Which excitation classes a density-matrix bound needs: methyl vinyl ketone (C₄H₆O), (8e, 8o)

The model geometry is Cs, with these bond lengths in Å: C1–C2 1.33; C2–C3 1.48; C3–C4 1.51; C3–O 1.21; C1–H1 1.08; C1–H2 1.08; C2–H3 1.08; C4–H4 1.09; C4–H5, C4–H6 1.09. Angles: C3–C2–C1 121°, C4–C3–C2 114°, O–C3–C2 123°, H3–C2–C1 122°, H1–C1–C2 120°, H2–C1–C2 123°, H4–C4–C3 110°, H5–C4–C3 110°. Dihedrals: H5–C4–C3–C2 59°, C4–C3–C2–C1 180°, O–C3–C2–C1 0°, C3–C2–C1–H1 0°, H2–C1–C2–C3 180°, H4–C4–C3–C2 180°, H3–C2–C1–H1 180°. H is the Coulomb Hamiltonian of 8 electrons in the 8 natural orbitals of a ¹A′ CASSCF/def2-SVP solution, with 15 inner orbitals (14 a′, 1 a″) kept full. This finite model is defined by its integrals in double precision, and its lower bounds say nothing about the continuum.

Orbitals (Cs labels; main atomic weights):
1 (a′): σ(C1–H2, C2–H3); C2 2p 24%, H3 1s 22%, C1 2p 21%
2 (a′): σ(C1–H2, C2–H3); H2 1s 25%, H3 1s 22%, C1 2p 20%
3 (a″): π(C2–C3, C3–O); O 2p 39%, C3 2p 32%
4 (a″): π(C1–C2); C1 2p 36%, C2 2p 32%, O 2p 26%
5 (a″): π*(C1–C2, C3–O); C1 2p 40%, C2 2p 22%, C3 2p 19%
6 (a″): π*(C–C, C–O); C3 2p 40%, C2 2p 26%, O 2p 17%
7 (a′): σ*(C1–H2, C2–H3); H2 1s 28%, H3 1s 26%, C1 2p 11%
8 (a′): σ*(C1–H2, C2–H3); H3 1s 27%, H2 1s 25%, C2 2p 15%

The determinant Φ with occupations |22220000⟩ lies at −229.6301 hartree. E is H's lowest singlet eigenvalue, in millihartree (mEh) from there, and −E will be called the correlation energy. If operators are sorted by whether each index is filled or empty in Φ, which classes tighten the lower bound?

Energy bounds are rounded outwards (lower ones down, upper ones up). The gaps and percentages that follow come from the printed numbers.

⟨H⟩ is linear in the one- and two-electron density matrices (the moments), so its minimum under conditions that every state obeys is a lower bound, here certified in interval arithmetic. The minimizing moments are called the optimum. With annihilators a, occupations n = a†a and their total N, ⟨B†B⟩ ≥ 0 for any linear combination B of monomials aa (D), a†a† (Q) or a†a (G). For aaa (T1) or a†aa (T2), the three-electron terms cancel in ⟨B†B + BB†⟩ ≥ 0. The moments are spin-invariant, and obey the sum rules ⟨X(N − 8)⟩ = ⟨XS_z⟩ = 0 for X = 1 or a†a.

Full CI (900 ¹A′ functions) gives a state Ψ with the leading weights |22220000⟩ 0.905, |22111100⟩ 0.026, |22202000⟩ 0.023, |11220011⟩ 0.0073, |22022000⟩ 0.0072, |22020200⟩ 0.0058 and occupations 1.982, 1.981, 1.936, 1.906, 0.100, 0.059, 0.019, 0.018. Ψ proves E ≤ −99.0769 and is numerically exact, so a lower bound's gap to that is its own slack. DQG gives E ≥ −105.05 in 0.6 s, a gap of 5.9731 mEh, or 6.0% of the correlation energy.

Write o for an annihilator on the filled orbitals 1, 2, 3 and 4, and v for one on the empty 5, 6, 7 and 8. The column Φ has ⟨B†B⟩, or ⟨B†B + BB†⟩, in Φ for a monomial B on distinct spin orbitals. Moments are uncertified. Barring one class of monomials from the B of DQG gives:
class | monomials | Φ | E ≥ without it | factor on the gap
oo (D) | C(8,2) = 28 | 1 | −107.17 | ×1.35
ov (D) | 8×8 = 64 | 0 | −106.94 | ×1.32
vv (D) | C(8,2) = 28 | 0 | −107.25 | ×1.37
o†o† (Q) | C(8,2) = 28 | 0 | −107.55 | ×1.42
o†v† (Q) | 8×8 = 64 | 0 | −105.82 | ×1.13
v†v† (Q) | C(8,2) = 28 | 1 | −107.44 | ×1.40
o†o (G) | 8×8 = 64 | 0 | −165.3 | ×11.1
o†v (G) | 8×8 = 64 | 0 | −218.6 | ×20.0
v†o (G) | 8×8 = 64 | 1 | −210.6 | ×18.7
v†v (G) | 8×8 = 64 | 0 | −177.1 | ×13.1

Without vv, the optimum violates D, for example on orbitals 4 [π(C1–C2)], 5 [π*(C1–C2, C3–O)] and 7 [σ*(C1–H2, C2–H3)]. Take B₁ = a₄↓a₄↑, B₂ = a₅↓a₅↑ and B₃ = a₇↓a₇↑.
rounded mean of | Ψ | optimum
B₁†B₁ = n₄↑n₄↓ | 0.937 | 0.939
B₂†B₂ = n₅↑n₅↓ | 0.033 | 0.035
B₃†B₃ = n₇↑n₇↓ | 0.004 | 0.004
B₁†B₂ = a†₄↑a†₄↓a₅↓a₅↑ | −0.151 | −0.168
B₁†B₃ = a†₄↑a†₄↓a₇↓a₇↑ | −0.003 | −0.013
B₂†B₃ = a†₅↑a†₅↓a₇↓a₇↑ | 0.001 | −0.014
For B = B₁ + 4B₂ + 4B₃, the last column gives ⟨B†B⟩ = 0.939 + 16×0.035 + 16×0.004 − 8×0.168 − 8×0.013 − 32×0.014 = −0.333, against 0.329 in Ψ.

Without o†o†, the optimum violates Q, for example on orbitals 2 [σ(C1–H2, C2–H3)], 4 [π(C1–C2)] and 5 [π*(C1–C2, C3–O)]. Take B₁ = a†₅↑a†₅↓, B₂ = a†₄↑a†₄↓ and B₃ = a†₂↑a†₂↓.
rounded mean of | Ψ | optimum
B₁†B₁ = (1−n₅↑)(1−n₅↓) = 1 − n₅↑ − n₅↓ + n₅↑n₅↓ | 0.933 | 0.933
B₂†B₂ = (1−n₄↑)(1−n₄↓) = 1 − n₄↑ − n₄↓ + n₄↑n₄↓ | 0.031 | 0.036
B₃†B₃ = (1−n₂↑)(1−n₂↓) = 1 − n₂↑ − n₂↓ + n₂↑n₂↓ | 0.005 | 0.005
B₁†B₂ = a₅↓a₅↑a†₄↑a†₄↓ = a†₄↑a†₄↓a₅↓a₅↑ | −0.151 | −0.169
B₁†B₃ = a₅↓a₅↑a†₂↑a†₂↓ = a†₂↑a†₂↓a₅↓a₅↑ | −0.010 | −0.029
B₂†B₃ = a₄↓a₄↑a†₂↑a†₂↓ = a†₂↑a†₂↓a₄↓a₄↑ | 0.003 | −0.006
For B = B₁ + 4B₂ + 4B₃, the last column gives ⟨B†B⟩ = 0.933 + 16×0.036 + 16×0.005 − 8×0.169 − 8×0.029 − 32×0.006 = −0.187, against 0.317 in Ψ.

Without o†v, the optimum violates G, for example on orbitals 3 [π(C2–C3, C3–O)], 4 [π(C1–C2)], 5 [π*(C1–C2, C3–O)] and 6 [π*(C–C, C–O)]. Take B₁ = a†₆↑a₄↑, B₂ = a†₃↑a₅↑ and B₃ = a†₃↓a₅↓.
rounded mean of | Ψ | optimum
B₁†B₁ = n₄↑(1−n₆↑) = n₄↑ − n₄↑n₆↑ | 0.940 | 0.934
B₂†B₂ = (1−n₃↑)n₅↑ = n₅↑ − n₃↑n₅↑ | 0.019 | 0.053
B₃†B₃ = (1−n₃↓)n₅↓ = n₅↓ − n₃↓n₅↓ | 0.019 | 0.053
B₁†B₂ = a†₄↑a₆↑a†₃↑a₅↑ = a†₃↑a†₄↑a₆↑a₅↑ | 0.016 | 0.214
B₁†B₃ = a†₄↑a₆↑a†₃↓a₅↓ = a†₃↓a†₄↑a₆↑a₅↓ | 0.089 | 0.200
B₂†B₃ = a†₅↑a₃↑a†₃↓a₅↓ = −a†₃↓a†₅↑a₅↓a₃↑ | 0.003 | −0.001
For B = B₁ − 2B₂ − 2B₃, the last column gives ⟨B†B⟩ = 0.934 + 4×0.053 + 4×0.053 − 4×0.214 − 4×0.200 − 8×0.001 = −0.306, against 0.696 in Ψ.

Now add one three-index class to DQG. An eigenvalue is the least value of a condition's mean square over B with coefficients of norm 1, here at the DQG optimum (– if above −10⁻⁵).
class | monomials | Φ | eigenvalue | E ≥ | gap closed
ooo (T1) | C(8,3) = 56 | 1 | – | −105.05 | 0%
oov (T1) | C(8,2)×8 = 224 | 0 | −0.0042 | −102.71 | 39%
ovv (T1) | 8×C(8,2) = 224 | 0 | −0.0039 | −103.28 | 30%
vvv (T1) | C(8,3) = 56 | 1 | – | −105.05 | 0%
o†oo (T2) | 8×C(8,2) = 224 | 0 | −0.0011 | −104.97 | 1.3%
o†ov (T2) | 8×8×8 = 512 | 0 | −0.0053 | −102.62 | 41%
o†vv (T2) | 8×C(8,2) = 224 | 1 | – | −105.05 | 0%
v†oo (T2) | 8×C(8,2) = 224 | 1 | – | −105.05 | 0%
v†ov (T2) | 8×8×8 = 512 | 0 | −0.0054 | −103.15 | 32%
v†vv (T2) | 8×C(8,2) = 224 | 0 | −0.0027 | −105.02 | 0.5%

Within o†ov, the DQG optimum violates T2, for example on orbitals 1, 2 [σ(C1–H2, C2–H3)] and 6 [π*(C–C, C–O)]. Take B₁ = a†₂↓a₆↓a₁↑ and B₂ = a†₁↓a₆↓a₂↑ (braces are anticommutators).
rounded mean of | Ψ | DQG
{B₁†, B₁} = n₁↑(1−n₂↓)n₆↓ + (1−n₁↑)n₂↓(1−n₆↓) = n₂↓ − n₁↑n₂↓ + n₁↑n₆↓ − n₂↓n₆↓ | 0.0048 | 0.0085
{B₂†, B₂} = (1−n₁↓)n₂↑n₆↓ + n₁↓(1−n₂↑)(1−n₆↓) | 0.0055 | 0.0004
{B₁†, B₂} = −[n₆↓ + (1−n₆↓)]a†₁↑a†₁↓a₂↓a₂↑ = −a†₁↑a†₁↓a₂↓a₂↑ | −0.0041 | −0.0048
In the last column the cross term's size exceeds the Cauchy–Schwarz limit √(0.0085×0.0004) = 0.0018. For B = B₁ + 2B₂, ⟨B†B + BB†⟩ = 0.0085 + 4×0.0004 − 4×0.0048 = −0.0091, against 0.0104 in Ψ. Alone, this 2×2 block gains next to nothing.

Two classes in the same B also bring their cross terms. The best six of the 21 pairs within T1 or T2:
pair | their separate shares | E ≥ | gap closed
oov with ovv | 39% and 30% | −101.16 | 65%
o†ov with v†ov | 41% and 32% | −101.32 | 62%
o†oo with v†ov | 1.3% and 32% | −101.35 | 62%
o†ov with v†vv | 41% and 0.5% | −101.40 | 61%
ooo with ovv | 0% and 30% | −101.61 | 58%
o†vv with v†ov | 0% and 32% | −101.62 | 57%

Across oov and ovv, the DQG optimum violates T1, for example on orbitals 3 [π(C2–C3, C3–O)], 4 [π(C1–C2)], 5 [π*(C1–C2, C3–O)], 6 [π*(C–C, C–O)] and 7 [σ*(C1–H2, C2–H3)]. Take B₁ = a₇↑a₆↑a₃↑, B₂ = a₇↑a₅↑a₄↑ and B₃ = a₇↑a₄↑a₃↑.
rounded mean of | Ψ | DQG
{B₁†, B₁} = n₃↑n₆↑n₇↑ + (1−n₃↑)(1−n₆↑)(1−n₇↑) = 1 − n₃↑ − n₆↑ − n₇↑ + n₃↑n₆↑ + n₃↑n₇↑ + n₆↑n₇↑ | 0.01723 | 0.01522
{B₂†, B₂} = n₄↑n₅↑n₇↑ + (1−n₄↑)(1−n₅↑)(1−n₇↑) | 0.01447 | 0.01317
{B₃†, B₃} = n₃↑n₄↑n₇↑ + (1−n₃↑)(1−n₄↑)(1−n₇↑) | 0.00980 | 0.00632
{B₁†, B₂} = [n₇↑ + (1−n₇↑)]a†₃↑a†₆↑a₅↑a₄↑ = a†₃↑a†₆↑a₅↑a₄↑ | 0.01530 | 0.01422
{B₁†, B₃} = [n₃↑n₇↑ − (1−n₃↑)(1−n₇↑)]a†₆↑a₄↑ = −(1 − n₃↑ − n₇↑)a†₆↑a₄↑ | 0.00044 | 0.00153
{B₂†, B₃} = −[n₄↑n₇↑ − (1−n₄↑)(1−n₇↑)]a†₅↑a₃↑ = (1 − n₄↑ − n₇↑)a†₅↑a₃↑ | −0.00018 | −0.00119
For B = 2B₁ − 2B₂ − B₃, the last column gives ⟨B†B + BB†⟩ = 4×0.01522 + 4×0.01317 + 0.00632 − 8×0.01422 − 4×0.00153 − 4×0.00119 = −0.00476, against 0.01172 in Ψ. Alone, this 3×3 block gains next to nothing.

Across o†ov and v†ov, the DQG optimum violates T2, for example on orbitals 1 [σ(C1–H2, C2–H3)], 3 [π(C2–C3, C3–O)], 4 [π(C1–C2)], 5 [π*(C1–C2, C3–O)], 6 [π*(C–C, C–O)] and 7 [σ*(C1–H2, C2–H3)]. Take B₁ = a†₁↓a₆↑a₄↑, B₂ = a†₇↓a₅↑a₄↑ and B₃ = a†₇↓a₆↑a₃↑.
rounded mean of | Ψ | DQG
{B₁†, B₁} = (1−n₁↓)n₄↑n₆↑ + n₁↓(1−n₄↑)(1−n₆↑) = n₁↓ − n₁↓n₄↑ − n₁↓n₆↑ + n₄↑n₆↑ | 0.03057 | 0.02994
{B₂†, B₂} = n₄↑n₅↑(1−n₇↓) + (1−n₄↑)(1−n₅↑)n₇↓ | 0.01762 | 0.01503
{B₃†, B₃} = n₃↑n₆↑(1−n₇↓) + (1−n₃↑)(1−n₆↑)n₇↓ | 0.01447 | 0.01341
{B₁†, B₂} = [n₄↑ + (1−n₄↑)]a†₆↑a†₇↓a₅↑a₁↓ = a†₆↑a†₇↓a₅↑a₁↓ | −0.00041 | −0.00147
{B₁†, B₃} = [n₆↑ + (1−n₆↑)]a†₄↑a†₇↓a₃↑a₁↓ = a†₄↑a†₇↓a₃↑a₁↓ | −0.00001 | 0.00154
{B₂†, B₃} = [(1−n₇↓) + n₇↓]a†₄↑a†₅↑a₆↑a₃↑ = a†₄↑a†₅↑a₆↑a₃↑ | 0.01530 | 0.01422
For B = B₁ + 7B₂ − 7B₃, the last column gives ⟨B†B + BB†⟩ = 0.02994 + 49×0.01503 + 49×0.01341 − 14×0.00147 − 14×0.00154 − 98×0.01422 = −0.01220, against 0.09798 in Ψ. Alone, this 3×3 block gains next to nothing.

From the best pair, classes are added according to the eigenvalue that they expose at the last optimum.
added | eigenvalue | spin-adapted operators | E ≥ | gap over −E | DQG gap closed | seconds
oov, ovv | −0.0046 | 176 | −101.16 | 2.1% | 65% | 1.1
ooo | −0.0017 | 200 | −100.175 | 1.1% | 82% | 1.2
o†vv, v†ov | −0.0015 | 480 | −99.974 | 0.91% | 85% | 1.8
o†oo | −0.00073 | 568 | −99.772 | 0.70% | 88% | 2.4
o†ov | −0.00063 | 760 | −99.497 | 0.42% | 93% | 5.1
v†oo | −0.00021 | 848 | −99.427 | 0.35% | 94% | 6.5
v†vv | −0.00016 | 936 | −99.1619 | 0.086% | 99% | 9.1
vvv | not calculated | 960 | −99.1615 | 0.085% | 99% | 9.1

With 18% of the operators, oov and ovv bring 66% of what all of T1 and T2 bring.